How much charge puts ClC²²⁺'s 1sσ level at −200?

An electron in ℝ³ has H = −½Δ − λ(17/r_A + 6/r_B) in atomic units, with A and B fixed 0.25 apart. 1sσ is the lowest level with axial angular momentum 0. We enclose the coupling λ at which its energy is −200.

Bounds are rounded outwards (lower ones down, upper ones up), and the denominator ⟨P·WP⟩ is rounded down. Gaps come from the printed bounds.

Put ξ = (r_A+r_B)/0.25, η = (r_B−r_A)/0.25 and ψ = e^(−2.5ξ)P(ξ,η). Times 2r_Ar_B, the equation becomes LP = λWP, with W = 5.75ξ + 2.75η ≥ 3 and
LP = −(ξ²−1)(P_ξξ − 5P_ξ) − 2ξ(P_ξ − 2.5P) − (1−η²)(P_ηη − 6.25P) + 2ηP_η.
L is symmetric for the weight e^(−5ξ), under which ξ and η are independent, with ⟨ξ⟩ = 6/5, ⟨ξ²⟩ = 37/25, ⟨η²⟩ = 1/3, ⟨η⁴⟩ = 1/5, ⟨η⁶⟩ = 1/7, ⟨η⁸⟩ = 1/9, ⟨η¹⁰⟩ = 1/11 and ⟨η¹²⟩ = 1/13.

λ is the lowest eigenvalue of this problem, and Temple's bound needs a floor ρ under the second. The values of 1/λ are the eigenvalues of the attraction relative to −½Δ + 200. For one charge Z they are (1/20)Z times 1 (once), 1/2, 1/3, …, from hydrogen's levels at m = 0. By Weyl's inequality, the sum's second is at most A's second plus B's first. So 1/λ₂ ≤ (17/20)(1/2) + (3/10)(1), and ρ = 40/29 will do. Adding the two top ones already gives λ ≥ 20/23.

L acts as
L(1) = 6.25 + 5ξ − 6.25η²,
L(η) = 8.25η + 5ξη − 6.25η³,
L(η²) = −2 + 12.25η² + 5ξη² − 6.25η⁴,
L(η³) = −6η + 18.25η³ + 5ξη³ − 6.25η⁵,
L(η⁴) = −12η² + 26.25η⁴ + 5ξη⁴ − 6.25η⁶,
so P = 2 + 4η + 5η² + 5η³ + 2η⁴ has LP = 2.5 + 10ξ + 3η + 20ξη + 24.75η² + 25ξη² + 66.25η³ + 25ξη³ + 21.25η⁴ + 10ξη⁴ − 31.25η⁵ − 12.5η⁶ and WP = 11.5ξ + 5.5η + 23ξη + 11η² + 28.75ξη² + 13.75η³ + 28.75ξη³ + 13.75η⁴ + 11.5ξη⁴ + 5.5η⁵.
Then ⟨P·LP⟩/⟨P·WP⟩ ≈ 371.042/338.270, the mean, is between 1.0968 and 1.0969, so λ ≤ 1.0969. The residual f = LP − 1.1WP is
2.5 − 2.65ξ − 3.05η − 5.3ξη + 12.65η² − 6.625ξη² + 51.125η³ − 6.625ξη³ + 6.125η⁴ − 2.65ξη⁴ − 37.3η⁵ − 12.5η⁶.
Averaged over η, f² is about 95.139 − 155.10ξ + 65.789ξ², and its exact coefficients give ⟨f²⟩ ≤ 6.40. The variance is at most ⟨f²/W⟩/⟨P·WP⟩, and W ≥ 3 puts that under 6.40/(3×338.270) ≤ 0.00631. Temple's bound, mean − variance/(ρ − mean), is λ ≥ 1.0968 − 0.00631/(40/29 − 1.0969) ≥ 1.074.

Goerisch's device recovers what W ≥ 3 wastes: for any polynomial w, ⟨f²/W⟩ ≤ 2⟨fw⟩ − ⟨Ww²⟩ + ⟨(f−Ww)²⟩/3. From 2.14 at w = 0, the best w of degrees (0,1) in ξ and η gives 2.09 (λ ≥ 1.0749), (1,2) gives 1.49 (λ ≥ 1.0812), (1,4) gives 1.04 (λ ≥ 1.0859), (2,6) gives 0.781 (λ ≥ 1.0886) and (4,8) gives 0.779 (λ ≥ 1.0886).

At w = 0, dropping any term but the 2 from 2 + 4η + 5η² + 5η³ + 2η⁴ leaves [0.50, 1.17] without 4η, [0.17, 1.19] without 5η², [0.60, 1.15] without 5η³ and [0.97, 1.11] without 2η⁴.

Lehmann's method maximizes Temple's bound over all P of given degrees in ξ and η, still with ρ = 40/29. The small w has the same degrees as P, and the large w, which the gap refers to, one more in ξ and two more in η. Each row raises whichever degree turns out to help more.
degrees | λ ≥ (small w) | λ ≥ (large w) | λ ≤ | gap/λ | time
(0,0) | none | none | 1.474 | – | 1 ms
(0,1) | none | 0.453 | 1.217 | 70% | 2 ms
(0,2) | 0.853 | 0.981 | 1.120 | 13% | 3 ms
(0,3) | 1.042 | 1.070 | 1.100 | 2.7% | 4 ms
(0,4) | 1.0818 | 1.0905 | 1.0965 | 0.55% | 9 ms
(0,5) | 1.0871 | 1.0932 | 1.0963 | 0.28% | 8 ms
(1,5) | 1.09503 | 1.09533 | 1.09562 | 0.026% | 30 ms
(1,6) | 1.095448 | 1.095549 | 1.095604 | 0.0050% | 30 ms
(2,6) | 1.095571 | 1.095585 | 1.095599 | 0.0013% | 90 ms

By scaling, charges 17 and 6 at the distance 0.25λ have the energy (−200)/λ². By the virial theorem, distance times energy falls as they part, so ClC²²⁺ at 0.25 has 1sσ above (−200)/1.095585 ≥ −182.6.